From density inequalities to an energy bound: Ag¹⁰⁺

Ag¹⁰⁺ (rubidium-like silver) has 37 electrons and a fixed nucleus, with H = Σᵢ(−½∇ᵢ² − 47/rᵢ) + W (continuum, nonrelativistic, atomic units), where W sums 1/rᵢⱼ over 666 pairs. A state with density ρ has kinetic energy T ≥ K∫ρ^(5/3) with K = 2.235 (Lieb–Thirring, with Frank, Hundertmark, Jex and Nam's constant), and ⟨W⟩ ≥ D(ρ) − C∫ρ^(4/3) with C = 1.68 (Lieb–Oxford), where D is the Hartree energy. Use them to bound Ag¹⁰⁺'s lowest energy E.

Bounds are rounded outwards (lower ones down, upper ones up). Gaps and percentages come from the printed numbers.

The Hartree–Fock determinant [Kr] 4d ²D gives E ≤ −5168. It has T = 5168 against K∫ρ^(5/3) = 3804, and a repulsion 137 below its Hartree energy against the allowance C∫ρ^(4/3) = 296 (ρ spherically averaged). So Lieb–Thirring gives away 1364, or 26% of T, and Lieb–Oxford 159.

Without W, Lieb–Thirring gives E ≥ −1.471 × 47² × 37^(1/3) ≥ −10828, where the exact shells give −47²(2/2 + 8/8 + 18/18 + 9/32) ≥ −7249. To keep W, use D(ρ) ≥ ∫Vρ − D(σ), which drops D(ρ − σ) ≥ 0. Here σ is a sum of Gaussians of charges q and radii a, with the potential V = Σq erf(r/a)/r. Then E ≥ 37μ − D(σ) + ∫min[Kρ^(5/3) − Cρ^(4/3) − (47/r − V + μ)ρ], minimized over ρ at each point. With (q, a) = (0.68, 0.0089), (3.7, 0.042), (11.8, 0.13), (20.7, 0.38) and μ = −11, E ≥ −8237. That is still 988 below the bare shells.

Instead, apply Lieb–Thirring only to a share ε of T, just to tame the concave term, and keep the rest exact. As f(ρ) = εKρ^(5/3) − Cρ^(4/3) ≥ −C²ρ/(4εK), that costs about εT + 37C²/(4εK) = 5168ε + 11.7/ε, which suggests ε ≈ 0.048. The full bound is best at ε = 0.046, which leaves 37 electrons in h = −0.477∇² − 47/r + V − C²/(0.184K), a shift of about 6.86. Then (q, a) = (1.3, 0.019), (6.1, 0.08), (17.5, 0.26), (12.2, 0.73) gives D(σ) ≤ 1872.13 (the unrounded sum of self-energies near 35.5, 186, 470, 81.3 and cross terms near 109, 98.5, 24.5, 443, 114, 311) and, per electron, the lower bounds 1s² −943.31, 2s² −145.50, 2p⁶ −135.74, 3s² −36.77, 3p⁶ −32.97, 3d¹⁰ −26.01, 4s² −16.03, 4p⁶ −14.78, 4d −12.70, so E ≥ −3656.96 − 1872.13 ≥ −5530.

A better line under f is a tangent to its convex envelope g, taken at the local value of σ: f(ρ) ≥ g(σ) + g′(σ)(ρ − σ). For ε = 0.065, g = f above ρ = (C/(2εK))³ = 193, where the determinant has about 9.2 electrons. Now h = −0.4675∇² − 47/r + V + g′(σ), with (q, a) = (0.17, 0.0096), (1.2, 0.022), (6.1, 0.082), (17.6, 0.26), (11.9, 0.72). The tables give its terms at a few radii (adding V's parts as rounded), and then its filled levels beside the unscreened ones.

r | σ | V | g′(σ)
0.02 | 11400 | 8 + 48 + 82 + 76 + 19 = 233 | 72.2
0.05 | 1660 | 3 + 24 + 75 + 75 + 19 = 196 | 7.42
0.1 | 610 | 2 + 12 + 56 + 73 + 19 = 162 | −1.58
0.2 | 110 | 0.8 + 6.0 + 30.5 + 63.7 + 18.2 = 119.2 | −4.86
0.5 | 7.99 | 0.3 + 2.4 + 12.2 + 35.0 + 16.0 = 65.9 | −4.86
1 | 0.832 | 0.2 + 1.2 + 6.1 + 17.6 + 11.3 = 36.4 | −4.86
2 | 0.00255 | 0.09 + 0.60 + 3.05 + 8.80 + 5.95 = 18.49 | −4.86

subshell | electrons | −47²/(1.87n²) | determinant's orbital energy | level ≥
1s | 2 | −1181 | −921 | −900.34
2s | 2 | −295 | −142 | −141.15
2p | 6 | −295 | −133 | −133.01
3s | 2 | −131 | −33.3 | −34.68
3p | 6 | −131 | −29.3 | −31.24
3d | 10 | −131 | −22.1 | −24.74
4s | 2 | −73.8 | −10.6 | −14.16
4p | 6 | −73.8 | −9.12 | −12.98
4d | 1 | −73.8 | −6.95 | −10.96

With D(σ) ≤ 1879.12 (the unrounded sum of self-energies near 1.20, 26.1, 181, 475, 78.5 and cross terms near 9.59, 14.2, 13.0, 3.17, 97.3, 91.3, 22.4, 444, 113, 309) and ∫[σg′(σ) − g(σ)] ≤ 86.52, E ≥ −3502.40 − 1879.12 − 86.52 ≥ −5469. Other shares, with σ refitted, give:

ε | constant shift: E ≥ | tangent: E ≥ | gain
0.02 | −5720 | −5716 | 4
0.03 | −5578 | −5564 | 14
0.1 | −5709 | −5493 | 216
0.3 | −7229 | −5799 | 1430

Evaluating each step in the determinant splits the gap (uncertified):

step | constant, ε = 0.046 | tangent, ε = 0.065
Lieb–Oxford | 159 | 159
Lieb–Thirring on εT | 63 | 89
replacing f by a line | 133 | 48
D(ρ − σ) | 1 | 1
the rest (orbital relaxation, mesh and rounding) | 6 | 4

The pointwise, constant and tangent bounds miss the determinant by 59%, 7.0% and 5.8% of its energy. In the last, Lieb–Oxford causes 53% of the gap. The bound −5469 closes 86% of the bare shells' gap. Onsager's smearing, which needs no share of T, gives the best bound, E ≥ −5297. The pointwise, constant and tangent bounds took 0.5, 0.8 and 5 seconds, but the constant one started from the σ of Onsager's bound, which took 4.